Two qubits, and two modes with anisotropic and transverse coupling

With Pauli matrices X, Y, Z and untruncated oscillators a and b, in units of a's quantum,
H = a†a + 0.5b†b + [(0.4(X₁ + X₂) − 0.2i(Y₁ + Y₂))a† + h.c.] + 0.6X₁(b + b†).
Bound the ground energy E from below, by sums of squares and by constraints on the ground state's moments.

Bounds are rounded outwards (lower ones down, upper ones up). Gaps and percentages come from the printed numbers, unless stated otherwise.

H is real and commutes with Z₁Z₂(−1)^(a†a + b†b). A Ritz state with up to 16 quanta gives E ≤ −1.4030444, which is S ≈ 1.40 below the uncoupled level at 0. Dropping the squares A†A with A = 0.4(X₁ + X₂) − 0.2i(Y₁ + Y₂) + a and 0.5A†A with A = 1.2X₁ + b leaves −1.12 − 0.16(Z₁ + Z₂) − 0.32X₁X₂ − 0.08Y₁Y₂, so E ≥ −1.5200, a gap of 0.084 S.

Any other squares A†A may be dropped too, if what remains acts on the qubits alone. Letting A combine a, a†, b, b† and qubit operators of the same symmetry gives −1.4509, closing 59% of that gap. Further terms in A, the best pair first, with the runners-up in brackets:
Z₁b and Z₁b†: −1.4236, 82% closed (in their place, the pair with Z₁a would reach about −1.4282 and that with iY₁X₂a −1.4353).
iY₁X₂b and iY₁X₂b†: −1.4183, 87% closed (in their place, the pair with X₁X₂b would reach about −1.4189 and that with Z₂a −1.4193).
Z₂a and Z₂a†: −1.4122, 92% closed (in their place, the pair with Z₁a would reach about −1.4162 and that with Z₁Z₂a −1.4165).
X₁X₂a and X₁X₂a†: −1.4111, 93% closed (in their place, the pair with iX₁Y₂a would reach about −1.4112 and that with Y₁Y₂b −1.4116).
Z₁Z₂a and Z₁Z₂a†: −1.4103, 94% closed (in their place, the pair with Y₁Y₂a would reach about −1.4105 and that with iY₁X₂a −1.4105).

Pruned and rounded, such a certificate is H = R + Σ Qᵢⱼvᵢ†vⱼ, with Q positive semidefinite and given by its lower triangle:
v = (X₁, iY₁, X₂, iY₂, X₁Z₂, a, a†, Z₁b, Z₁b†),
Q = [0.218; 0, 0.73; 0.107, −0.037, 0.219; −0.062, 0, 0, 0.142; 0, 0, −0.027, −0.107, 0.094; 0.383, −0.132, 0.383, −0.157, 0.041, 0.973; 0.017, 0.068, 0.017, 0.043, −0.041, 0, 0.027; 0.006, 0.573, 0.045, −0.001, 0, −0.003, 0.054, 0.484; 0.006, 0.027, −0.045, −0.001, 0, −0.054, 0.003, 0, 0.016].
Expanding reproduces H's terms with oscillators, for example:
X₁a: 0.383 + 0.017 = 0.4
iY₁a: 0.132 + 0.068 = 0.2
X₂a: 0.383 + 0.017 = 0.4
iY₂a: 0.157 + 0.043 = 0.2
X₁b: 0.573 + 0.027 = 0.6
a†a: 0.973 + 0.027 = 1
b†b: 0.484 + 0.016 = 0.5
iY₁b: −0.006 + 0.006 = 0
X₁Z₂a: 0.041 − 0.041 = 0
Z₁X₂b: 0.045 − 0.045 = 0
What remains is R = −1.446, so E ≥ −1.446. This short version closes 63% of the first gap.

Allowing every A that is linear in the oscillators is the same as minimizing ⟨H⟩ over moments of degree 2 with all ⟨A†A⟩ ≥ 0, and gives −1.4085. An eigenstate also has ⟨[H, O]⟩ = 0, which that optimum violates. Of the most violated cases, these four gain most, with shares from unrounded bounds:
[H, X₁Z₂b] = −0.6Z₂ − 0.5X₁Z₂b − 0.4(X₁X₂ab − X₁X₂a†b − Z₁Z₂ab + Z₁Z₂a†b) − 0.8i(X₁Y₂ab + X₁Y₂a†b) has the mean 0.033. Imposed alone, it closes 8.0% of what is left.
[H, X₁b] = −0.6 − 0.5X₁b + 0.4(Z₁ab − Z₁a†b) has the mean 0.013. Imposed alone, it closes 6.1% of what is left.
[H, Z₁X₂b] = −0.6iY₁X₂ − 0.5Z₁X₂b − 0.4(X₁X₂ab − X₁X₂a†b − Z₁Z₂ab + Z₁Z₂a†b) − 0.8i(Y₁X₂ab + Y₁X₂a†b) − 1.2i(Y₁X₂b² + Y₁X₂b†b) has the mean 0.031. Imposed alone, it closes 3.4% of what is left.
[H, iY₂b] = −0.6iX₁Y₂ − 0.5iY₂b − 0.8(Z₂ab + Z₂a†b) has the mean −0.032. Imposed alone, it closes 2.0% of what is left.
A ground state has ⟨O†[H, O]⟩ ≥ 0 as well, since O cannot lower its energy. The cases that limit the fourth moments are
O = a²: ⟨0.8(X₁a†²a + X₂a†²a) − 0.4i(Y₁a†²a + Y₂a†²a) + 2a†²a²⟩ ≤ 0.
O = ab: ⟨0.6X₁a†b†a + 0.4(X₁a†b†b + X₂a†b†b) − 0.2i(Y₁a†b†b + Y₂a†b†b) + 1.5a†b†ab⟩ ≤ 0.
O = b²: ⟨1.2X₁b†²b + b†²b²⟩ ≤ 0.

In the table O runs over the products whose commutator fits the degree, and ⟨Oᵢ†[H, Oⱼ]⟩ is a positive matrix.
constraints | moments | lower bound | gap/S | time
degree 2: squares | 65 | −1.4085 | 0.0039 | 10 ms
and [H, O] | 65 | −1.4063 | 0.0023 | 10 ms
and O†[H, O] | 65 | −1.4063 | 0.0023 | 30 ms
degree 4: squares alone | 291 | −1.4085 | 0.0039 | 0.2 s
and O†[H, O] for O = a², ab, b² | 291 | −1.4044 | 9.7e-4 | 0.1 s
and [H, O] | 291 | −1.40352 | 3.4e-4 | 0.2 s
and O†[H, O] | 291 | −1.4030483 | 2.8e-6 | 0.6 s
Squares of degree 4 alone gain nothing, as their quartic terms cannot cancel. The solver's residuals are bounded with the ground state's ‖aᵏψ‖ ≤ 1.2ᵏ and ‖bᵏψ‖ ≤ 1.2ᵏ, which follow from taking those powers for O. Maximizing ⟨H⟩ under the last row's constraints gives E ≤ −1.4004 with no trial state.

With ⟨H⟩ held below the Ritz bound, the sixth row encloses these moments of the equal mixture of ground states:
moment | first row's optimum (uncertified) | proved
⟨X₁a⟩ | −0.764 | [−0.767, −0.764]
⟨iY₁a⟩ | −0.074 | [−0.064, −0.059]
⟨X₂a⟩ | −0.768 | [−0.770, −0.767]
⟨iY₂a⟩ | −0.173 | [−0.164, −0.160]
⟨X₁b⟩ | −1.176 | [−1.175, −1.169]
⟨a²⟩ | 0.563 | [0.567, 0.571]
⟨a†a⟩ | 0.629 | [0.626, 0.628]
⟨b†b⟩ | 1.395 | [1.38, 1.40]